# A lower bound for every wave function made of electron pairs in fixed orbitals: two C–N σ bonds and one lone pair of trimethylamine

Trimethylamine (C₃H₉N, SMILES CN(C)C, with its heavy atoms numbered from the left). Bond lengths in Å: C1–N, N–C3 1.45. We keep 6 electrons in 5 localized RHF/6-31G orbitals, and freeze the other 28. Filled in the mean field: 1 = sp(N), 2 = σ(C1–N), 3 = σ(N–C3). Empty: 4 = σ*(C1–N), 5 = σ*(N–C3). Only h_pp and the Coulomb and exchange integrals are kept, as no others matter below.

H = Σ h_pq E_pq + ½ Σ (pq|rs) (E_pq E_rs − δ_qr E_ps), where E_pq = a†_p↑ a_q↑ + a†_p↓ a_q↓. It is defined by these rounded integrals, in millihartree, with h_pq = h_qp and (pq|rs) = (qp|rs) = (rs|pq). Any others are zero.
h11 = −3171, h22 = −3472, h33 = −3472, h44 = −2405, h55 = −2405
(11|11) = 712, (11|22) = 521, (11|33) = 521, (11|44) = 503, (11|55) = 503, (22|22) = 739, (22|33) = 468, (22|44) = 668, (22|55) = 451, (33|33) = 739, (33|44) = 451, (33|55) = 668, (44|44) = 659, (44|55) = 438, (55|55) = 659
(12|12) = 38, (13|13) = 38, (14|14) = 29, (15|15) = 29, (23|23) = 23, (24|24) = 170, (25|25) = 21, (34|34) = 21, (35|35) = 170, (45|45) = 21

Proved bounds are rounded outwards, the gaps between them come from the printed numbers, and a number after “at most” is rounded up. Means, estimates and other approximate numbers below are rounded one at a time, so a list of them can miss its exact total in the last digit, and one that shows as zero may just be small.

Let E be the lowest energy of 6 electrons among states in which each of these orbitals is either empty or doubly occupied (seniority zero). They include perfect pairing, the antisymmetrized geminal power and pair coupled cluster in these orbitals, so a lower bound on E limits the expectation value of H in any of those wave functions.

## Pairs as hard-core bosons

Let b_p = a_p↓ a_p↑ and N_p = b_p†b_p, which is 0 or 1. The b of different orbitals commute, and b_p b_p† = 1 − N_p. On these states
H = Σ_p (2 h_pp + (pp|pp)) N_p + Σ_{p<q} (4 (pp|qq) − 2 K_pq) N_p N_q + Σ_{p<q} K_pq (b_p†b_q + b_q†b_p),
with K_pq = (pq|pq). Count departures from the mean-field state Φ by x_i = 1 − N_i for its filled orbitals and x_a = N_a for its empty ones. Then the first two sums are
D = −12198 + 1614 x1 + 2371 x2 + 2371 x3 + 1897 x4 + 1897 x5 + 2008 x1x2 + 2008 x1x3 − 1954 x1x4 − 1954 x1x5 + 1826 x2x3 − 2332 x2x4 − 1762 x2x5 − 1762 x3x4 − 2332 x3x5 + 1710 x4x5

## A trial state

Moving a pair from i to a raises D by some Δ. If that were the only excitation, it would have the amplitude −t, with t = K/(Δ/2 + √(Δ²/4 + K²)), and would lower the energy by K t. These are the main ones.

| i → a | K | Δ | t | K t |
| --- | --- | --- | --- | --- |
| 1 → 4 | 29 | 1557 | 0.0186 | 0.5 |
| 1 → 5 | 29 | 1557 | 0.0186 | 0.5 |
| 2 → 4 | 170 | 1936 | 0.087 | 14.8 |
| 2 → 5 | 21 | 2506 | 0.008 | 0.2 |
| 3 → 4 | 21 | 2506 | 0.008 | 0.2 |
| 3 → 5 | 170 | 1936 | 0.087 | 14.8 |

Tuning the amplitudes numerically for the lowest energy gives
ψ = exp(−0.02 b4†b1 − 0.02 b5†b1 − 0.09 b4†b2 − 0.01 b5†b2 − 0.01 b4†b3 − 0.09 b5†b3) Φ.
Summing exactly over its 10 configurations gives ⟨x⟩ ≈ (0.001, 0.008, 0.008, 0.009, 0.009). D has the mean −12165.16 and the hops −63.34, both rounded up, so E ≤ −12228.5.

## A nearly linear bound on D

The squares will need a positive multiple of each x, so first get rid of most of D's products. They are large, but they are nearly those of the square of the total charge. With y_i = −x_i and y_a = x_a, the sum Σ y is zero, so we may subtract (Σ λ_p y_p)(Σ y). That takes λ_p + λ_q from the coefficient of each y_p y_q, and λ_p from that of x_p, as x² = x. If every y_p y_q had the same coefficient, taking each λ to be half of it would remove them all. In general we tune the λ numerically for the best final bound, together with the bounds on the products that remain. That tuning allows the square of any combination of the b, or of the b†, and not only the simpler squares in the next section. Tuning the λ, with general squares and nothing rounded, reaches a lower bound of about −12228.8 (computed, not proved). With
λ = (1099, 909, 909, 855, 855),
D = −12198 + 515 x1 + 1462 x2 + 1462 x3 + 1042 x4 + 1042 x5 + 8 x2x3 − 568 x2x4 + 2 x2x5 + 2 x3x4 − 568 x3x5
Keep each positive product k_ia x_i x_a whose filled and empty orbitals are joined by a hop, and drop the other positive products. Bound each negative one by its own x, using x_p (1 − x_q) ≥ 0:
−568 x2x4 ≥ −568 x2, −568 x3x5 ≥ −568 x3
That leaves
D ≥ −12198 + 515 x1 + 894 x2 + 894 x3 + 1042 x4 + 1042 x5 + 2 x2x5 + 2 x3x4

## Squares that vanish to first order

To first order in its amplitudes, a state like ψ is annihilated by B_i = b_i† + Σ_a t_ia b_a† and by B_a = b_a + Σ_i t_ia b_i. Subtract Σ z_p B_p†B_p from H. Subtract the square of b_i†b_a + t_ia too, with the weight k_ia, which uses up a kept product and costs k_ia t_ia². That removes the hop between i and a exactly if t_ia = K_ia/(z_i + z_a + k_ia). The squares of the B also contain z_p x_p + r_p (1 − x_p), where r_p = Σ_q z_q t_pq², which we round up, and the r are what lowers the bound. A hop c between two filled or two empty orbitals becomes a square when |c| (x_p + x_q) is added, so that is taken from the x too. The z should be as large as all this allows. Subtracting μ Σ y trades the filled orbitals' coefficients against the empty ones'. The numerically tuned value μ = 295 leaves room for
z = (737, 1136, 1136, 738, 738)
B1 = b1† + (29/1475) b4† + (29/1475) b5†
B2 = b2† + (170/1874) b4† + (21/1876) b5†
B3 = b3† + (21/1876) b4† + (170/1874) b5†
B4 = b4 + (29/1475) b1 + (170/1874) b2 + (21/1876) b3
B5 = b5 + (29/1475) b1 + (21/1876) b2 + (170/1874) b3

The squares' cross terms also change the hops between two filled or two empty orbitals, to c = K_pq − Σ_s z_s t_ps t_qs. The table below adds up their unrounded sizes for each orbital, and rounds up. The c are about
36.5 for 1–2, 36.5 for 1–3, 21.5 for 2–3, 18.4 for 4–5

| orbital | coefficient of x, with μ | z | r | sizes of its leftover hops | what is left |
| --- | --- | --- | --- | --- | --- |
| 1 | 810 | 737 | 0.58 | 73.1 | 0.48 |
| 2 | 1189 | 1136 | 6.17 | 58.1 | 1.07 |
| 3 | 1189 | 1136 | 6.17 | 58.1 | 1.07 |
| 4 | 747 | 738 | 9.78 | 18.5 | 0.28 |
| 5 | 747 | 738 | 9.78 | 18.5 | 0.28 |

No leftover is negative. The terms k t² add up to at most 0.01. Hence E ≥ −12198 − 0.58 − 6.17 − 6.17 − 9.78 − 9.78 − 0.01 = −12230.49.

The lower bound is at most 2.0 below the upper bound. Evaluating each nonnegative part in ψ shows where that slack lies.

| part | slack |
| --- | --- |
| the squares for the filled orbitals | 0.0 |
| the squares for the empty orbitals | 0.0 |
| the squares for the leftover hops | 1.8 |
| the squares of the b_i†b_a + t | 0.0 |
| the products that were dropped or bounded | 0.1 |
| the leftover terms in x, and rounding | 0.1 |

## Putting the other hops to work

A hop K between two filled or two empty orbitals was paid for by the plain square of b_p + b_q or its adjoint, which doesn't vanish on ψ. Use the square of B_p + B_q instead. It pays for part of the main hops as well, and should win back up to about K Σ_s (t_ps + t_qs)².

| hop | K | estimated gain |
| --- | --- | --- |
| 1–2 | 38 | 0.5 |
| 1–3 | 38 | 0.5 |
| 2–3 | 23 | 0.5 |
| 4–5 | 21 | 0.5 |

Do this for 1–2, 1–3, 2–3 and 4–5. So subtract Σ Z_pq B_p†B_q, where the matrix Z has z on its diagonal and these K off it, and is positive definite. The amplitudes must now solve Σ_j Z_ij t_ja + Σ_b t_ib Z_ba + k_ia t_ia = K_ia, and r_p = Σ t_pq Z_qs t_sp. With μ = 268, take
z = (780, 1165, 1165, 780, 780)
B1 = b1† + 0.016 b4† + 0.016 b5†
B2 = b2† + 0.0869 b4† + 0.0085 b5†
B3 = b3† + 0.0085 b4† + 0.0869 b5†
B4 = b4 + 0.016 b1 + 0.0869 b2 + 0.0085 b3
B5 = b5 + 0.016 b1 + 0.0085 b2 + 0.0869 b3

The squares' cross terms also change the hops between two filled or two empty orbitals, to c = K_pq − Z_pq − Σ t_ps Z_su t_uq. The table below adds up their unrounded sizes for each orbital, and rounds up. The c are about
−1.2 for 1–2, −1.2 for 1–3, −1.3 for 2–3, −2.2 for 4–5

| orbital | coefficient of x, with μ | z | r | sizes of its leftover hops | what is left |
| --- | --- | --- | --- | --- | --- |
| 1 | 783 | 780 | 0.42 | 2.5 | 0.92 |
| 2 | 1162 | 1165 | 5.98 | 2.6 | 0.38 |
| 3 | 1162 | 1165 | 5.98 | 2.6 | 0.38 |
| 4 | 774 | 780 | 9.24 | 2.3 | 0.94 |
| 5 | 774 | 780 | 9.24 | 2.3 | 0.94 |

No leftover is negative. Rounding the amplitudes leaves hops between filled and empty orbitals whose sizes add up to at most 0.21. The terms k t² add up to at most 0.01. Hence E ≥ −12198 − 0.42 − 5.98 − 5.98 − 9.24 − 9.24 − 0.21 − 0.01 = −12229.08.

The lower bound is at most 0.6 below the upper bound. Evaluating each nonnegative part in ψ shows where that slack lies.

| part | slack |
| --- | --- |
| the squares for the filled orbitals | 0.1 |
| the squares for the empty orbitals | 0.1 |
| the squares for the leftover hops | 0.1 |
| the squares of the b_i†b_a + t | 0.0 |
| the products that were dropped or bounded | 0.1 |
| the leftover terms in x, and rounding | 0.3 |
| rounding of the total and of the rows above | −0.1 |

## Testing a natural-orbital functional

Piris's functional PNOF7 prescribes the means of x_p x_q and b_p†b_q directly, without a wave function. Pair the orbitals as 2–4 and 3–5, and let φ_p = √(⟨x_p⟩(1 − ⟨x_p⟩)). The two orbitals of a pair are excited together, with ⟨b_i†b_a⟩ = −φ_i. Orbitals of different pairs are excited independently, and yet have ⟨b_p†b_q⟩ = −φ_p φ_q. With ⟨x⟩ = 0.008 and 0.008 for the pairs, which is near its minimum, and 0 for any other orbital, its energy is about −12229.0. That is very close to the proved bound, so we draw no conclusion from it.

## Result

So, rounding outwards, −12229.1 ≤ E ≤ −12228.5 is proved for this Hamiltonian. The window is 0.6 millihartree wide, against the 30.5 by which the upper bound lies below the mean-field determinant. Diagonalizing in floating point gives E ≈ −12228.7, which isn't part of the proof.

# The same method for two C–N σ bonds and one lone pair of trimethylamine with its C1–N, N–C3 and N–C4 bonds stretched to 1.65 Å

Trimethylamine (C₃H₉N, SMILES CN(C)C, with its heavy atoms numbered from the left), with its C1–N, N–C3 and N–C4 bonds stretched from 1.45 to 1.65 Å. We keep 6 electrons in 5 localized RHF/6-31G orbitals, and freeze the other 28. Filled in the mean field: 1 = sp(N), 2 = σ(C1–N), 3 = σ(N–C3). Empty: 4 = σ*(C1–N), 5 = σ*(N–C3). Only h_pp and the Coulomb and exchange integrals are kept, as no others matter below.

H = Σ h_pq E_pq + ½ Σ (pq|rs) (E_pq E_rs − δ_qr E_ps), where E_pq = a†_p↑ a_q↑ + a†_p↓ a_q↓. It is defined by these rounded integrals, in millihartree, with h_pq = h_qp and (pq|rs) = (qp|rs) = (rs|pq). Any others are zero.
h11 = −3135, h22 = −3098, h33 = −3098, h44 = −2348, h55 = −2348
(11|11) = 758, (11|22) = 487, (11|33) = 487, (11|44) = 481, (11|55) = 481, (22|22) = 655, (22|33) = 429, (22|44) = 609, (22|55) = 412, (33|33) = 655, (33|44) = 412, (33|55) = 609, (44|44) = 617, (44|55) = 400, (55|55) = 617
(12|12) = 31, (13|13) = 31, (14|14) = 31, (15|15) = 31, (23|23) = 24, (24|24) = 171, (25|25) = 20, (34|34) = 20, (35|35) = 171, (45|45) = 19

Let E be the lowest energy of 6 electrons among states in which each of these orbitals is either empty or doubly occupied (seniority zero).

## Pairs as hard-core bosons

On these states
H = Σ_p (2 h_pp + (pp|pp)) N_p + Σ_{p<q} (4 (pp|qq) − 2 K_pq) N_p N_q + Σ_{p<q} K_pq (b_p†b_q + b_q†b_p),
with K_pq = (pq|pq). Count departures from the mean-field state Φ by x_i = 1 − N_i for its filled orbitals and x_a = N_a for its empty ones. Then the first two sums are
D = −11154 + 1740 x1 + 1987 x2 + 1987 x3 + 1485 x4 + 1485 x5 + 1886 x1x2 + 1886 x1x3 − 1862 x1x4 − 1862 x1x5 + 1668 x2x3 − 2094 x2x4 − 1608 x2x5 − 1608 x3x4 − 2094 x3x5 + 1562 x4x5

## A trial state

| i → a | K | Δ | t | K t |
| --- | --- | --- | --- | --- |
| 1 → 4 | 31 | 1363 | 0.023 | 0.7 |
| 1 → 5 | 31 | 1363 | 0.023 | 0.7 |
| 2 → 4 | 171 | 1378 | 0.122 | 20.9 |
| 2 → 5 | 20 | 1864 | 0.011 | 0.2 |
| 3 → 4 | 20 | 1864 | 0.011 | 0.2 |
| 3 → 5 | 171 | 1378 | 0.122 | 20.9 |

Tuning the amplitudes numerically for the lowest energy gives
ψ = exp(−0.02 b4†b1 − 0.02 b5†b1 − 0.12 b4†b2 − 0.01 b5†b2 − 0.01 b4†b3 − 0.12 b5†b3) Φ.
Summing exactly over its 10 configurations gives ⟨x⟩ ≈ (0.001, 0.014, 0.014, 0.015, 0.015). D has the mean −11113.44 and the hops −83.58, both rounded up, so E ≤ −11197.0.

## A nearly linear bound on D

With y_i = −x_i and y_a = x_a, the sum Σ y is zero, so we may subtract (Σ λ_p y_p)(Σ y). Tuning the λ, with general squares and nothing rounded, reaches a lower bound of about −11197.2 (computed, not proved). With
λ = (1059, 827, 827, 781, 781),
D = −11154 + 681 x1 + 1160 x2 + 1160 x3 + 704 x4 + 704 x5 − 22 x1x4 − 22 x1x5 + 14 x2x3 − 486 x2x4 − 486 x3x5
Drop the positive products. Bound each negative one by its own x, using x_p (1 − x_q) ≥ 0:
−22 x1x4 ≥ −22 x1, −22 x1x5 ≥ −22 x1, −486 x2x4 ≥ −486 x2, −486 x3x5 ≥ −486 x3
That leaves
D ≥ −11154 + 637 x1 + 674 x2 + 674 x3 + 704 x4 + 704 x5

## Squares that vanish to first order

Subtract Σ z_p B_p†B_p from H. That removes the hop between i and a exactly if t_ia = K_ia/(z_i + z_a). The numerically tuned value μ = 60 leaves room for
z = (639, 694, 694, 639, 639)
B1 = b1† + (31/1278) b4† + (31/1278) b5†
B2 = b2† + (171/1333) b4† + (20/1333) b5†
B3 = b3† + (20/1333) b4† + (171/1333) b5†
B4 = b4 + (31/1278) b1 + (171/1333) b2 + (20/1333) b3
B5 = b5 + (31/1278) b1 + (20/1333) b2 + (171/1333) b3

The squares' cross terms also change the hops between two filled or two empty orbitals, to c = K_pq − Σ_s z_s t_ps t_qs. The table below adds up their unrounded sizes for each orbital, and rounds up. The c are about
28.8 for 1–2, 28.8 for 1–3, 21.5 for 2–3, 16.0 for 4–5

| orbital | coefficient of x, with μ | z | r | sizes of its leftover hops | what is left |
| --- | --- | --- | --- | --- | --- |
| 1 | 697 | 639 | 0.76 | 57.6 | 1.16 |
| 2 | 734 | 694 | 10.66 | 50.4 | 0.26 |
| 3 | 734 | 694 | 10.66 | 50.4 | 0.26 |
| 4 | 644 | 639 | 11.96 | 16 | 0.96 |
| 5 | 644 | 639 | 11.96 | 16 | 0.96 |

No leftover is negative. Hence E ≥ −11154 − 0.76 − 10.66 − 10.66 − 11.96 − 11.96 = −11200.

The lower bound is at most 3.0 below the upper bound.

| part | slack |
| --- | --- |
| the squares for the filled orbitals | 0.2 |
| the squares for the empty orbitals | 0.2 |
| the squares for the leftover hops | 2.4 |
| the products that were dropped or bounded | 0.1 |
| the leftover terms in x, and rounding | 0.1 |

## Putting the other hops to work

A hop K between two filled or two empty orbitals was paid for by the plain square of b_p + b_q or its adjoint, which doesn't vanish on ψ. Use the square of B_p + B_q instead.

| hop | K | estimated gain |
| --- | --- | --- |
| 1–2 | 31 | 0.8 |
| 1–3 | 31 | 0.8 |
| 2–3 | 24 | 1.0 |
| 4–5 | 19 | 0.8 |

Do this for 1–2, 1–3, 2–3 and 4–5. So subtract Σ Z_pq B_p†B_q, where the matrix Z has z on its diagonal and these K off it, and is positive definite. The amplitudes must now solve Σ_j Z_ij t_ja + Σ_b t_ib Z_ba = K_ia, and r_p = Σ t_pq Z_qs t_sp. With μ = 39, take
z = (672, 719, 719, 673, 673)
B1 = b1† + 0.0197 b4† + 0.0197 b5†
B2 = b2† + 0.1221 b4† + 0.0102 b5†
B3 = b3† + 0.0102 b4† + 0.1221 b5†
B4 = b4 + 0.0197 b1 + 0.1221 b2 + 0.0102 b3
B5 = b5 + 0.0197 b1 + 0.0102 b2 + 0.1221 b3

The squares' cross terms also change the hops between two filled or two empty orbitals, to c = K_pq − Z_pq − Σ t_ps Z_su t_uq. The table below adds up their unrounded sizes for each orbital, and rounds up. The c are about
−1.8 for 1–2, −1.8 for 1–3, −2.0 for 2–3, −2.6 for 4–5

| orbital | coefficient of x, with μ | z | r | sizes of its leftover hops | what is left |
| --- | --- | --- | --- | --- | --- |
| 1 | 676 | 672 | 0.54 | 3.7 | 0.84 |
| 2 | 713 | 719 | 10.16 | 3.8 | 0.36 |
| 3 | 713 | 719 | 10.16 | 3.8 | 0.36 |
| 4 | 665 | 673 | 11.28 | 2.6 | 0.68 |
| 5 | 665 | 673 | 11.28 | 2.6 | 0.68 |

No leftover is negative. Rounding the amplitudes leaves hops between filled and empty orbitals whose sizes add up to at most 0.2. Hence E ≥ −11154 − 0.54 − 10.16 − 10.16 − 11.28 − 11.28 − 0.2 = −11197.62.

The lower bound is at most 0.7 below the upper bound.

| part | slack |
| --- | --- |
| the squares for the filled orbitals | 0.0 |
| the squares for the empty orbitals | 0.0 |
| the squares for the leftover hops | 0.1 |
| the products that were dropped or bounded | 0.1 |
| the leftover terms in x, and rounding | 0.3 |
| rounding of the total and of the rows above | 0.2 |

## Testing a natural-orbital functional

Piris's functional PNOF7 prescribes the means of x_p x_q and b_p†b_q directly, without a wave function. Pair the orbitals as 2–4 and 3–5, and let φ_p = √(⟨x_p⟩(1 − ⟨x_p⟩)). With ⟨x⟩ = 0.017 and 0.017 for the pairs, which is near its minimum, and 0 for any other orbital, its energy is about −11198.3. That is below the bound, so no paired state has these means, and some part of the proof must be negative for them.

| part | value for PNOF7 |
| --- | --- |
| the squares for the filled orbitals | −0.8 |
| the squares for the empty orbitals | −0.5 |
| the squares for the leftover hops | 0.4 |
| the products that were dropped or bounded | 0.0 |
| the leftover terms in x, and rounding | 0.3 |
| rounding of the total and of the rows above | −0.1 |

## Result

So, rounding outwards, −11197.7 ≤ E ≤ −11197.0 is proved for this Hamiltonian. The window is 0.7 millihartree wide, against the 43 by which the upper bound lies below the mean-field determinant. Diagonalizing in floating point gives E ≈ −11197.1, which isn't part of the proof.

# The same method for two C–N σ bonds and one lone pair of trimethylamine with its C1–N, N–C3 and N–C4 bonds stretched to 1.90 Å

Trimethylamine (C₃H₉N, SMILES CN(C)C, with its heavy atoms numbered from the left), with its C1–N, N–C3 and N–C4 bonds stretched from 1.45 to 1.90 Å. We keep 6 electrons in 5 localized RHF/6-31G orbitals, and freeze the other 28. Filled in the mean field: 1 = sp(N), 2 = σ(C1–N), 3 = σ(N–C3). Empty: 4 = σ*(C1–N), 5 = σ*(N–C3). Only h_pp and the Coulomb and exchange integrals are kept, as no others matter below.

H = Σ h_pq E_pq + ½ Σ (pq|rs) (E_pq E_rs − δ_qr E_ps), where E_pq = a†_p↑ a_q↑ + a†_p↓ a_q↓. It is defined by these rounded integrals, in millihartree, with h_pq = h_qp and (pq|rs) = (qp|rs) = (rs|pq). Any others are zero.
h11 = −3173, h22 = −2742, h33 = −2742, h44 = −2248, h55 = −2248
(11|11) = 789, (11|22) = 462, (11|33) = 462, (11|44) = 462, (11|55) = 462, (22|22) = 571, (22|33) = 390, (22|44) = 544, (22|55) = 373, (33|33) = 571, (33|44) = 373, (33|55) = 544, (44|44) = 568, (44|55) = 361, (55|55) = 568
(12|12) = 32, (13|13) = 32, (14|14) = 40, (15|15) = 40, (23|23) = 23, (24|24) = 171, (25|25) = 18, (34|34) = 18, (35|35) = 171, (45|45) = 17

Let E be the lowest energy of 6 electrons among states in which each of these orbitals is either empty or doubly occupied (seniority zero).

## Pairs as hard-core bosons

On these states
H = Σ_p (2 h_pp + (pp|pp)) N_p + Σ_{p<q} (4 (pp|qq) − 2 K_pq) N_p N_q + Σ_{p<q} K_pq (b_p†b_q + b_q†b_p),
with K_pq = (pq|pq). Count departures from the mean-field state Φ by x_i = 1 − N_i for its filled orbitals and x_a = N_a for its empty ones. Then the first two sums are
D = −10301 + 1989 x1 + 1615 x2 + 1615 x3 + 1130 x4 + 1130 x5 + 1784 x1x2 + 1784 x1x3 − 1768 x1x4 − 1768 x1x5 + 1514 x2x3 − 1834 x2x4 − 1456 x2x5 − 1456 x3x4 − 1834 x3x5 + 1410 x4x5

## A trial state

| i → a | K | Δ | t | K t |
| --- | --- | --- | --- | --- |
| 1 → 4 | 40 | 1351 | 0.030 | 1.2 |
| 1 → 5 | 40 | 1351 | 0.030 | 1.2 |
| 2 → 4 | 171 | 911 | 0.1815 | 31.0 |
| 2 → 5 | 18 | 1289 | 0.014 | 0.3 |
| 3 → 4 | 18 | 1289 | 0.014 | 0.3 |
| 3 → 5 | 171 | 911 | 0.1815 | 31.0 |

Tuning the amplitudes numerically for the lowest energy gives
ψ = exp(−0.02 b4†b1 − 0.02 b5†b1 − 0.18 b4†b2 − 0.01 b5†b2 − 0.01 b4†b3 − 0.18 b5†b3) Φ.
Summing exactly over its 10 configurations gives ⟨x⟩ ≈ (0.001, 0.031, 0.031, 0.032, 0.032). D has the mean −10242.5 and the hops −122.2, both rounded up, so E ≤ −10364.7.

## A nearly linear bound on D

With y_i = −x_i and y_a = x_a, the sum Σ y is zero, so we may subtract (Σ λ_p y_p)(Σ y). Tuning the λ, with general squares and nothing rounded, reaches a lower bound of about −10365.1 (computed, not proved). With
λ = (1033, 751, 751, 705, 705),
D = −10301 + 956 x1 + 864 x2 + 864 x3 + 425 x4 + 425 x5 − 30 x1x4 − 30 x1x5 + 12 x2x3 − 378 x2x4 − 378 x3x5
Drop the positive products. Bound each negative one by its own x, using x_p (1 − x_q) ≥ 0:
−30 x1x4 ≥ −30 x1, −30 x1x5 ≥ −30 x1, −378 x2x4 ≥ −378 x2, −378 x3x5 ≥ −378 x3
That leaves
D ≥ −10301 + 896 x1 + 486 x2 + 486 x3 + 425 x4 + 425 x5

## Squares that vanish to first order

Subtract Σ z_p B_p†B_p from H. That removes the hop between i and a exactly if t_ia = K_ia/(z_i + z_a). The numerically tuned value μ = −12 leaves room for
z = (826, 441, 441, 441, 441)
B1 = b1† + (40/1267) b4† + (40/1267) b5†
B2 = b2† + (171/882) b4† + (18/882) b5†
B3 = b3† + (18/882) b4† + (171/882) b5†
B4 = b4 + (40/1267) b1 + (171/882) b2 + (18/882) b3
B5 = b5 + (40/1267) b1 + (18/882) b2 + (171/882) b3

The squares' cross terms also change the hops between two filled or two empty orbitals, to c = K_pq − Σ_s z_s t_ps t_qs. The table below adds up their unrounded sizes for each orbital, and rounds up. The c are about
29.0 for 1–2, 29.0 for 1–3, 19.5 for 2–3, 12.7 for 4–5

| orbital | coefficient of x, with μ | z | r | sizes of its leftover hops | what is left |
| --- | --- | --- | --- | --- | --- |
| 1 | 884 | 826 | 0.88 | 58.1 | 0.78 |
| 2 | 474 | 441 | 16.77 | 48.6 | 1.17 |
| 3 | 474 | 441 | 16.77 | 48.6 | 1.17 |
| 4 | 437 | 441 | 17.59 | 12.7 | 0.89 |
| 5 | 437 | 441 | 17.59 | 12.7 | 0.89 |

No leftover is negative. Hence E ≥ −10301 − 0.88 − 16.77 − 16.77 − 17.59 − 17.59 = −10370.6.

The lower bound is at most 5.9 below the upper bound.

| part | slack |
| --- | --- |
| the squares for the filled orbitals | 0.5 |
| the squares for the empty orbitals | 0.5 |
| the squares for the leftover hops | 4.6 |
| the products that were dropped or bounded | 0.1 |
| the leftover terms in x, and rounding | 0.2 |

## Putting the other hops to work

A hop K between two filled or two empty orbitals was paid for by the plain square of b_p + b_q or its adjoint, which doesn't vanish on ψ. Use the square of B_p + B_q instead.

| hop | K | estimated gain |
| --- | --- | --- |
| 1–2 | 32 | 1.7 |
| 1–3 | 32 | 1.7 |
| 2–3 | 23 | 2.1 |
| 4–5 | 17 | 1.6 |

Do this for 1–2, 1–3, 2–3 and 4–5. So subtract Σ Z_pq B_p†B_q, where the matrix Z has z on its diagonal and these K off it, and is positive definite. The amplitudes must now solve Σ_j Z_ij t_ja + Σ_b t_ib Z_ba = K_ia, and r_p = Σ t_pq Z_qs t_sp. With μ = −30, take
z = (861, 466, 466, 467, 467)
B1 = b1† + 0.0252 b4† + 0.0252 b5†
B2 = b2† + 0.182 b4† + 0.0106 b5†
B3 = b3† + 0.0106 b4† + 0.182 b5†
B4 = b4 + 0.0252 b1 + 0.182 b2 + 0.0106 b3
B5 = b5 + 0.0252 b1 + 0.0106 b2 + 0.182 b3

The squares' cross terms also change the hops between two filled or two empty orbitals, to c = K_pq − Z_pq − Σ t_ps Z_su t_uq. The table below adds up their unrounded sizes for each orbital, and rounds up. The c are about
−2.3 for 1–2, −2.3 for 1–3, −2.4 for 2–3, −3.4 for 4–5

| orbital | coefficient of x, with μ | z | r | sizes of its leftover hops | what is left |
| --- | --- | --- | --- | --- | --- |
| 1 | 866 | 861 | 0.62 | 4.7 | 0.92 |
| 2 | 456 | 466 | 15.59 | 4.8 | 0.79 |
| 3 | 456 | 466 | 15.59 | 4.8 | 0.79 |
| 4 | 455 | 467 | 16.44 | 3.5 | 0.94 |
| 5 | 455 | 467 | 16.44 | 3.5 | 0.94 |

No leftover is negative. Rounding the amplitudes leaves hops between filled and empty orbitals whose sizes add up to at most 0.24. Hence E ≥ −10301 − 0.62 − 15.59 − 15.59 − 16.44 − 16.44 − 0.24 = −10365.92.

The lower bound is at most 1.3 below the upper bound.

| part | slack |
| --- | --- |
| the squares for the filled orbitals | 0.1 |
| the squares for the empty orbitals | 0.1 |
| the squares for the leftover hops | 0.4 |
| the products that were dropped or bounded | 0.1 |
| the leftover terms in x, and rounding | 0.4 |
| rounding of the total and of the rows above | 0.2 |

## Testing a natural-orbital functional

Piris's functional PNOF7 prescribes the means of x_p x_q and b_p†b_q directly, without a wave function. Pair the orbitals as 2–4 and 3–5, and let φ_p = √(⟨x_p⟩(1 − ⟨x_p⟩)). With ⟨x⟩ = 0.037 and 0.037 for the pairs, which is near its minimum, and 0 for any other orbital, its energy is about −10368.1. That is below the bound, so no paired state has these means, and some part of the proof must be negative for them.

| part | value for PNOF7 |
| --- | --- |
| the squares for the filled orbitals | −2.0 |
| the squares for the empty orbitals | −1.6 |
| the squares for the leftover hops | 1.0 |
| the products that were dropped or bounded | 0.0 |
| the leftover terms in x, and rounding | 0.4 |

## Result

So, rounding outwards, −10366.0 ≤ E ≤ −10364.7 is proved for this Hamiltonian. The window is 1.3 millihartree wide, against the 63.7 by which the upper bound lies below the mean-field determinant. Diagonalizing in floating point gives E ≈ −10364.9, which isn't part of the proof.